Frustrating spins 1/2 on a polyhedron of 14 triangles and 1 quadrilateral

All 10 sites have spin s = 1/2. H = Σ J Sᵢ·Sⱼ over 23 bonds:
J = 1 on 1–5, 1–6, 2–4, 2–5, 3–4, 3–6, 4–8, 4–10, 6–9, 6–10, 7–8, 7–9
J = x on 1–2, 1–3, 2–3, 4–5, 4–7, 5–6, 5–7, 6–7, 8–9, 8–10, 9–10
As x rises from 0, bound the first point x* at which the ground state's total spin changes.

Bounds are rounded outwards (lower ones down, upper ones up), and the intercepts and slopes of the states' lines are rounded up. Percentages come from the printed bounds.

Write H = A + xB. For x ≤ 0, Lieb–Mattis applies to the sublattices {1,2,3,8,9,10} and {4,5,6,7}, of spins 6×1/2 = 3 and 4×1/2 = 2, so S = 1. Let E be the lowest energy with S = 1, and F that of the other 5 sectors. Certified diagonalization (<0.1 s) gives, at x = 0:
S | multiplets | energy ≥ | slope ⟨B⟩ ≤
0 | 42 | −4.167 | 0.961
1 | 90 | −4.726 | 2.031
2 | 75 | −3.636 | 2.106
3 | 35 | −2.192 | 1.693
4 | 9 | 0.145 | 2.264
The one sector left out has energy ≥ 2.999.

Split B into solvable pieces, with S(…) summing spins:
  0.5 S(4,6)·S(5,7) ≥ −0.5×1×(1 + 1) = −1
  0.5 S(1,2,3)² ≥ 0.5×(1/2)×(3/2) = 0.375; likewise S(8,9,10)²
  0.25 S(4,5,7)² ≥ 0.25×(1/2)×(3/2) = 0.1875; likewise S(5,6,7)²
Pairs in several pieces get their full J: 2×0.5 = 1 on 4–5, 5–7 (and pairs equivalent by symmetry). Subtract the squares' s(s+1) terms, 4.5×0.75 = 3.375. So B ≥ −1 + 2×0.375 + 2×0.1875 − 3.375 = −3.25. By Weyl, F ≥ −4.167 − 3.25x while E's state at x = 0 gives E ≤ −4.725 + 2.031x, so x* ≥ 0.558/5.281 ≥ 0.105.

E and F are concave, so they lie above their chords and below their states' lines ⟨A⟩ + x⟨B⟩. The spin holds while one of E's lines is under F's chords, and has changed once one of F's lines is under E's chords. A coarse scan first finds the spin changed at x = 0.5, so start there.
x = 0.5: E ≥ −3.99 with line −4.297 + 0.617x, and F ≥ −4.024 (S = 0) with line −3.875 − 0.297x.
  −4.297 + 0.617x minus F's chord is −0.13 at 0 and 0.0355 at 0.5, so x* ≥ 0.5×0.13/0.1655 ≥ 0.392.
  −3.875 − 0.297x minus E's chord is 0.851 at 0 and −0.0335 at 0.5, so x* ≤ 0.5×0.851/0.8845 ≤ 0.482.
x = 0.45: E ≥ −4.026 with line −4.407 + 0.848x, and F ≥ −4.012 (S = 0) with line −3.929 − 0.183x.
  [0, 0.45] is safe: at worst, at 0.45, −4.025 < −4.012.
  −4.407 + 0.848x minus F's chord is −0.0134 at 0.45 and 0.041 at 0.5, so x* ≥ 0.45 + 0.05×0.0134/0.0544 ≥ 0.4623.
  −3.929 − 0.183x minus E's chord is 0.01465 at 0.45 and −0.0305 at 0.5, so x* ≤ 0.45 + 0.05×0.01465/0.04515 ≤ 0.4663.
x = 0.468: E ≥ −4.0113 with line −4.3701 + 0.7669x, and F ≥ −4.0153 (S = 0) with line −3.9104 − 0.224x.
  −4.3701 + 0.7669x minus F's chord is −0.012995 at 0.45 and 0.0041092 at 0.468, so x* ≥ 0.45 + 0.018×0.012995/0.0171042 ≥ 0.4636.
  −3.9104 − 0.224x minus E's chord is 0.0148 at 0.45 and −0.003932 at 0.468, so x* ≤ 0.45 + 0.018×0.0148/0.018732 ≤ 0.4643.

So 0.4636 ≤ x* ≤ 0.4643. The width is 0.15% of the lower end, and Weyl's bound reached 23% of that end. To first order in x, S = 0 would cross at (−4.167 + 4.726)/(2.031 − 0.961) ≈ 0.522. Classical spins start to cant near 0.211. Further diagonalization finds a ground state with S = 0 at x = 0.466, 0.5, 1, 1.5, 2, 3 and 5; S = 1 at x = 10.